Finite-size gap criteria for a qutrit chain with a matrix-product ground state

On an infinite chain with the states |0⟩, |1⟩, |2⟩, Ω has amplitudes ⋯A(s₁)A(s₂)⋯, where
A(0) = [[1,1], [−2,−2]]
A(1) = [[1,−2], [1,−1]]
A(2) = [[1,1], [1,1]]
In H = Σhᵢ, each h projects 2 adjacent sites on the kernel of their density matrix in Ω. Bound the bulk gap Δ.

All bounds are rounded outwards (lower ones down, upper ones up). The percentage width comes from the printed bounds, as does the percentage after “at least”, which is rounded down.

The entries of A(s₁)A(s₂) give the 2-site states that occur in Ω:
(1,1): −|00⟩ + 2|01⟩ + 2|02⟩ + 5|10⟩ − |11⟩ − |12⟩ − |20⟩ + 2|21⟩ + 2|22⟩
(1,2): −|00⟩ − 3|01⟩ + 2|02⟩ + 5|10⟩ − |12⟩ − |20⟩ − 3|21⟩ + 2|22⟩
(2,1): 2|00⟩ − 4|01⟩ − 4|02⟩ + 3|10⟩ − |20⟩ + 2|21⟩ + 2|22⟩
(2,2): 2|00⟩ + 6|01⟩ − 4|02⟩ + 3|10⟩ − |11⟩ − |20⟩ − 3|21⟩ + 2|22⟩
They span 4 of 9 dimensions. Products of length 2 span all 2×2 matrices and 3 sites have exactly 4 zero-energy states. So on any longer stretch those differ only by their end indices, and Ω is the infinite chain's only one. The range of h is the orthogonal complement, spanned by these vectors:
2|00⟩ + |02⟩
2|20⟩ + |22⟩
|10⟩ + 2|12⟩ + |20⟩ − |22⟩
|00⟩ + |10⟩ − |12⟩ + |20⟩ − 2|22⟩
2|01⟩ + |10⟩ + 15|11⟩ − |12⟩ − |20⟩ + |21⟩ + |22⟩

H² is H plus anticommutators, and only those of overlapping terms can be negative. Projectors obey {h₁,h₂} ≥ −c(h₁ + h₂), where c² is the largest eigenvalue x < 1 of h₁h₂. Its distinct blocks with such an x above 0:
On the 27 states connected to |000⟩ h₁ and h₂ have ranks 15 and 15; x = 0.696
So c ≤ 0.835: H² ≥ (1 − 2c)H has coefficient −0.67 and fails.

Finite-size criteria. Let εₘ be the least nonzero level of m consecutive terms. Here ε₅ ≥ 0.0985, so for weights wⱼ the translates of (Σwⱼhⱼ)² sum to at least ε₅(Σwⱼ)²H/5, by Cauchy–Schwarz. That sum counts the products of terms n apart with weight qₙ = Σwⱼwⱼ₊ₙ. Compared with q₁H², it lacks only products of commuting terms, which are ≥ 0, and h² = h bounds its excess.
Knabe's flat weights: w = (1, 1, 1, 1, 1), q = (5, 4, 3, 2, 1), so 4H² + H ≥ (5²/5)·0.0985H, which is empty unless ε₅ > 1/5.
Gosset and Mozgunov's j(m + 1 − j): w = (5, 8, 9, 8, 5), q = (259, 224, 154, 80, 25), so 224H² + 35H ≥ (35²/5)·0.0985H, which is empty unless ε₅ > 1/7.

The transfer map E(X) = ΣA(s)XA(s)ᵀ is [[3,0,0,6], [0,−2,−3,1], [0,−3,−2,1], [6,4,4,6]] on X₁₁,X₁₂,X₂₁,X₂₂. From (x + 6)(x + 1)(x − 1)(x − 11) = 0 its top eigenvalue is λ = 11, with left eigenvector L = [[3,1], [1,4]] and right R = [[12,1], [1,16]]. The next in modulus is −6, so the correlation length is 1.65.

One site has density matrix [[450,7,−180], [7,402,−104], [−180,−104,270]]/1122. A single mode Σₓe^(ikx)(Oₓ − ⟨O⟩)Ω is orthogonal to Ω, so Δ is at most its energy f/S, where f and S are the Fourier sums over all x of ⟨O₀†HOₓ⟩ and of the connected Cₓ = ⟨O₀†Oₓ⟩. Cₓ and S come from unrounded values:
O | ⟨O⟩ | C₀, C₁, C₂ | f | k | S | Δ ≤
|0⟩⟨0| | 75/187 | 0.240, −0.124, 0.0679 | 0.11015 + 0.0077600 cos k | π | 0.78755 | 0.131
|0⟩⟨1| | 7/1122 | 0.358, 0.0324, 0.00585 | 0.546 + 0.0474 cos k | 0 | 0.431 | 1.38
|0⟩⟨2| | −30/187 | 0.215, 0.00343, −0.00187 | 0.1986 − 0.006643 cos k | 0 | 0.2193 | 0.876
|1⟩⟨0| | 7/1122 | 0.401, 0.0324, 0.00585 | 0.682 + 0.0793 cos k | 0 | 0.474 | 1.61
|1⟩⟨1| | 67/187 | 0.230, −0.120, 0.0655 | 0.0808 + 0.00230 cos k | π | 0.758 | 0.104
|1⟩⟨2| | −52/561 | 0.232, −14/28611, 0.00923 | 0.21567 + 0.019817 cos k | π | 0.26982 | 0.726
|2⟩⟨0| | −30/187 | 0.375, 0.00343, −0.00187 | 0.499 + 0.0190 cos k | 2π/3 | 0.376 | 1.31
|2⟩⟨1| | −52/561 | 0.350, −14/28611, 0.00923 | 0.470 + 0.000265 cos k | π | 0.387 | 1.22
|2⟩⟨2| | 45/187 | 0.183, 0.0296, −0.0161 | 0.1833 + 0.1197 cos k | 2π/3 | 0.1863 | 0.663
Optimizing a plane wave of one tensor B that replaces the A's on 1, 2, 3, 4, 5 sites (8, 24, 72, 216, 648 parameters, 2 s) gives Δ ≤ 0.0769, 0.0629, 0.06238, 0.06234, 0.06233 at k = π.

The lower bounds from each length follow, but no length makes a finite-size criterion positive. A semidefinite program also finds a γ for which H² − γH splits into positive m-term pieces and positive distant products, so Δ ≥ γ.
m | largest matrix | εₘ ≥ | unknowns in the program | γ | seconds
2 | 27 | 0.1658 | 15 | fails (≈ −0.39) | 0.01
3 | 81 | 0.1321 | 276 | 0.0195 | 0.09
4 | 243 | 0.1106 | 3003 | 0.06165 | 8
5 | 729 | 0.0985 | – | not run | 0.4

So 0.06165 ≤ Δ ≤ 0.06233, a width of 1.1% of the upper bound. The level ε₅ exceeds Δ by at least 58%.

Multiplying A(0) by t and rebuilding h gives these brackets, from γ on 3 terms and B on 4 sites:
t | correlation length | Δ
1/3 | 0.785 | 0.270 to 0.279
1/2 | 1.04 | 0.180 to 0.202
1 | 1.65 | 0.0195 to 0.0624
2 | 2.03 | 0 to 0.0197
3 | 1.87 | 0 to 0.0145